How low can the lattice energy of rigid-ion CsNbF₆ be, over all crystal structures?

Ions are modelled as classical hard spheres with central point charges: Cs⁺ of radius 1.7 Å, Nb⁵⁺ of radius 0.65 Å and F⁻ of radius 1.35 Å. Two ions that don't overlap have the energy Z_i Z_j/r, with r in Å, so the unit is e²/(4πε₀ Å), about 14.4 eV. The radii only define a model, which needn't reproduce a real compound. Bound E₀, the infimum of the Ewald energy per formula unit over all periodic arrangements with the composition CsNbF₆, at any density and with any cell.

Bounds are rounded outwards (lower ones down, upper ones up). Gaps come from the printed bounds.

Onsager spreads each charge over its ion's surface. By Newton's theorem no pair energy changes, and the total with the self-energies Z²/(2R) is a nonnegative field energy. So E₀ ≥ −(1/1.7 + 25/0.65 + 6/1.35)/2 ≈ −(0.5882 + 38.4615 + 4.4444)/2 ≥ −21.8. Shells of like sign may overlap, since that only lowers their repulsion. So the cations' shells can grow by δ if the anions' shrink by δ. The best δ solves 1/(1.7 + δ)² + 25/(0.65 + δ)² = 6/(1.35 − δ)², and δ = 0.7 gives E₀ ≥ −(1/2.4 + 25/1.35 + 6/0.65)/2 ≈ −(0.4167 + 18.5185 + 9.2308)/2 ≥ −14.09.

The contact distances are Cs–Cs 3.4, Cs–Nb 2.35, Cs–F 3.05, Nb–Nb 1.3, Nb–F 2, F–F 2.7, and the radius ratios are 1.26 and 0.48. Each structure type (or its antitype) below has its free parameters tuned within a range and is shrunk until ions touch. Only the nearest shells are listed.
type | F around Cs | F around Nb | touching, to 0.5% | volume (Å³) | E, at most
NaSbF₆ | 6 at 3.05, 24 at 5.43 | 6 at 2.00, 24 at 5.90 | Cs–F, Nb–F | 258 | −10.449
The first is Fm-3m with a = 10.10, Cs at (1/2, 1/2, 1/2), Nb at (0, 0, 0), F at (0.198, 0, 0).
The NaSbF₆ type lies 3.641 above the better smearing bound. No shells overlap in it, so all of that is field energy.

More generally, replace each pair energy by a smooth h_ij(r) that is no larger beyond contact. If the matrix of Fourier transforms ĥ_ij(k) is positive semidefinite, the sum of h over all pairs and self-pairs is a sum of squares over k, so E₀ ≥ −[h_CsCs(0) + h_NbNb(0) + 6h_FF(0)]/2. A semidefinite program takes h_ij as a Gaussian-smoothed pair energy plus a polynomial in r² times a Gaussian, and interval arithmetic verifies it. Its dual is the relaxed optimum, a set of neighbour shells (uncertified, and counted only above 0.02 neighbours) that no crystal need have. Gaps are relative to the best lattice energy found.
method | F touching Cs | F touching Nb | h_CsCs(0), h_NbNb(0), h_FF(0) | lower bound | gap | seconds (per Gaussian width)
ionic radii | – | – | 0.588, 38.462, 0.741 | −21.8 | 109% | –
shifted radii | – | – | 0.417, 18.519, 1.538 | −14.09 | 35% | –
degree 3 | 2.8 | 10.2 | 0.382, 13.718, 1.571 | −11.77 | 13% | 0.2
degree 7 | 1.77 | 8.91 | 0.3466, 13.4603, 1.5013 | −11.408 | 9.2% | 0.7
degree 15 | 1.71 | 8.81 | 0.3446, 13.5057, 1.4835 | −11.376 | 8.9% | 1.2
degree 23 | 1.71 | 8.8 | 0.3446, 13.5043, 1.4833 | −11.375 | 8.9% | 2.7
So −11.375 ≤ E₀ ≤ −10.449.

nearest shells | relaxed optimum | NaSbF₆ type
Cs around Cs | 4.57 at 10.07 | 12 at 7.14, 6 at 10.10
Nb around Cs | 1.01 at 5.14, 1.28 at 6.32 | 6 at 5.05, 8 at 8.75
F around Cs | 1.71 at 3.05, 4.98 at 5.17 | 6 at 3.05, 24 at 5.43
Nb around Nb | 6.03 at 4.10, 10.3 at 5.22 | 12 at 7.14, 6 at 10.10
F around Nb | 8.8 at 2.00, 34.4 at 4.13 | 6 at 2.00, 24 at 5.90
F around F | 11.5 at 2.70, 16.8 at 4.17 | 4 at 2.83, 1 at 4.00
Without the hard cores between like charges, the bound falls to −12.73, and the optimum has F–F pairs at 1.72.